Stretching zero-point energy of selenetane

Consider the 6 bonds to hydrogen of selenetane (SMILES C1C[Se]C1), in one puckered conformation, leaving out all other motion: 1 and 2 are C–H (1.098 Å, a = 1.95 Å⁻¹); 3 and 4 are C–H (1.100 Å, a = 1.97 Å⁻¹); 5 is C–H (1.104 Å, a = 1.96 Å⁻¹); 6 is C–H (1.101 Å, a = 1.95 Å⁻¹). With Δrᵢ a bond's extension and aᵢ its Morse parameter, let xᵢ = aᵢΔrᵢ ∈ ℝ, pᵢ = −i∂/∂xᵢ and yᵢ = 1 − exp(−xᵢ). Wilson's kinetic matrix and B3LYP/def2-SVP force constants, rounded and without couplings under 0.4%, give symmetric matrices g and f. In cm⁻¹, H = p·gp + y·fy, with

p·gp = 68.9(p₁² + p₂² + p₆²) + 70.4(p₃² + p₄²) + 69.7p₅² − 3.6(p₁p₃ + p₂p₄) − 3.2p₅p₆,
y·fy = 35500(y₁² + y₂²) + 34400(y₃² + y₄²) + 33700y₅² + 34800y₆² + 440(y₁y₃ + y₂y₄) + 480y₅y₆.

Bound its lowest eigenvalue E. All claims are about this model, not about experiment.

Bounds, including any figure marked "at least", are rounded outwards (lower ones down, upper ones up); within lower bounds, ε and d·η/2 are rounded up, and the bonds' energies down. The percentages below come from the printed numbers.

Uncoupled, each bond would be a Morse oscillator with energy √(gᵢᵢfᵢᵢ) − gᵢᵢ/4, in all 2·1546.7283 + 2·1538.6005 + 1515.1839 + 1531.2323 = 9217.0738. Since |2gᵢⱼpᵢpⱼ| ≤ ε(gᵢᵢpᵢ² + gⱼⱼpⱼ²) for ε = |gᵢⱼ|/√(gᵢᵢgⱼⱼ), and likewise for f, paying for the cross terms leaves the shares (0.974, 0.974, 0.974, 0.974, 0.976, 0.976) of the gᵢᵢ and (0.993, 0.993, 0.993, 0.993, 0.992, 0.992) of the fᵢᵢ. So E ≥ 2·1521.29 + 2·1513.3 + 1491.03 + 1506.82 = 9067.03, and with one quantum in bond 5 the next level is at least 11947.05.

Completing a square with any vector field F(x) gives p·gp ≥ div F − F·g⁻¹F. Take F = N(y − η) for a matrix N with diagonal d, so that div F = Σdᵢ(1 − yᵢ), and put η = f⁻¹d/2. What remains is a quadratic form, and

E ≥ tr N − d·η/2 whenever f − Nᵀg⁻¹N ⪰ 0.

For N = diag(1548.5, 1548.5, 1540.7, 1540.7, 1520, 1535.9) that matrix has the pivots 675, 675, 2.17, 2.17, 535, 1.94, and E ≥ 9234.3 − 101.70. The choice N = √(gf) makes the matrix vanish. Its trace is half the sum of the harmonic frequencies 3051.3, 3088.3, 3088.3, 3110.1, 3151.2, 3151.2, which before their rounding is at least 9320.2190. It has d = (1563.75, 1563.75, 1556.00, 1556.00, 1532.43, 1548.28) and η = (0.0219, 0.0219, 0.0225, 0.0225, 0.0226, 0.0221), whose unrounded values give d·η/2 ≤ 103.5975.

From above, take the product of exp(−bᵢ(1 − mᵢ)xᵢ + bᵢyᵢ), with b = (22.7, 22.7, 22.11, 22.11, 21.99, 22.47) and means ⟨y⟩ = m = (0.0219, 0.0219, 0.0225, 0.0225, 0.0226, 0.0221). Its energy is 4557.32 (kinetic) + 4556.67 (variances) + 103.76 (m·fm). Ritz's method multiplies it by polynomials in y. Each distance below is to the best opposite bound, 9216.630210 or 9216.630211, relative to the anharmonic correction 103.5975.

method | bound | distance | time
N diagonal | ≥ 9132.60 | 81% | 30 ms
N on bonds that meet (12 entries) | ≥ 9216.6215 | 0.0084% | 30 ms
N full (36 entries) | ≥ 9216.6215 | 0.0084% | 6 ms
degree 0 (1 function) | ≤ 9217.8 | 1.1% | 50 ms
degree 2 (28 functions) | ≤ 9216.648 | 0.017% | 40 ms
degree 4 (210 functions) | ≤ 9216.630229 | 1.8×10⁻⁵% | 60 ms
degree 6 (924 functions) | ≤ 9216.630211 | 9.7×10⁻⁷% | 70 ms

Temple's inequality, with the variance 0.001377 at degree 6 and the next level's bound 11947.05, gives E ≥ 9216.630210. That beats the full N. So 9216.630210 ≤ E ≤ 9216.630211 for selenetane, and the uncoupled value is too high by at least 0.44.

Forcing some entries of N to zero, and maximizing its trace again, shows what the 5 kinds of pair with the largest |NᵢⱼNⱼᵢ| are worth; the loss is the fall in the lower bound. Couplings are relative to the geometric mean of the diagonal, and the correlation of the y's is the Ritz state's.

pairs | bonds | in g | in f | correlation | loss
(1,3) (2,4) | C–H, C–H | −0.026 | 0.006 | −0.016 | 60
(5,6) | C–H, C–H | −0.023 | 0.007 | −0.015 | 24
(1,2) | C–H, C–H | 0 | 0 | −1×10⁻¹¹ | <0.3
(1,4) (2,3) | C–H, C–H | 0 | 0 | −1×10⁻¹¹ | <0.3
(1,5) (2,5) | C–H, C–H | 0 | 0 | 0.000 | <0.3

For other masses, recalculate the full N, and the Ritz value at degree 6 with b and m adapted to the new g. A deuteron on bond 1 makes g₁₁ = 37.12 and 8808.3279 ≤ E ≤ 8808.3373. A deuteron on bond 3 makes g₃₃ = 37.97 and 8811.1839 ≤ E ≤ 8811.1932. A deuteron on bond 5 makes g₅₅ = 37.6 and 8817.5062 ≤ E ≤ 8817.5154. A deuteron on bond 6 makes g₆₆ = 37.12 and 8812.4756 ≤ E ≤ 8812.4848. In this model deuterium therefore prefers bond 1 (C–H), by at least 2.8 cm⁻¹.

Gaps and ratios use the printed bounds unless stated. Intermediate decimals and uncertified values are each rounded from full precision. The final lower bound is from Temple's inequality.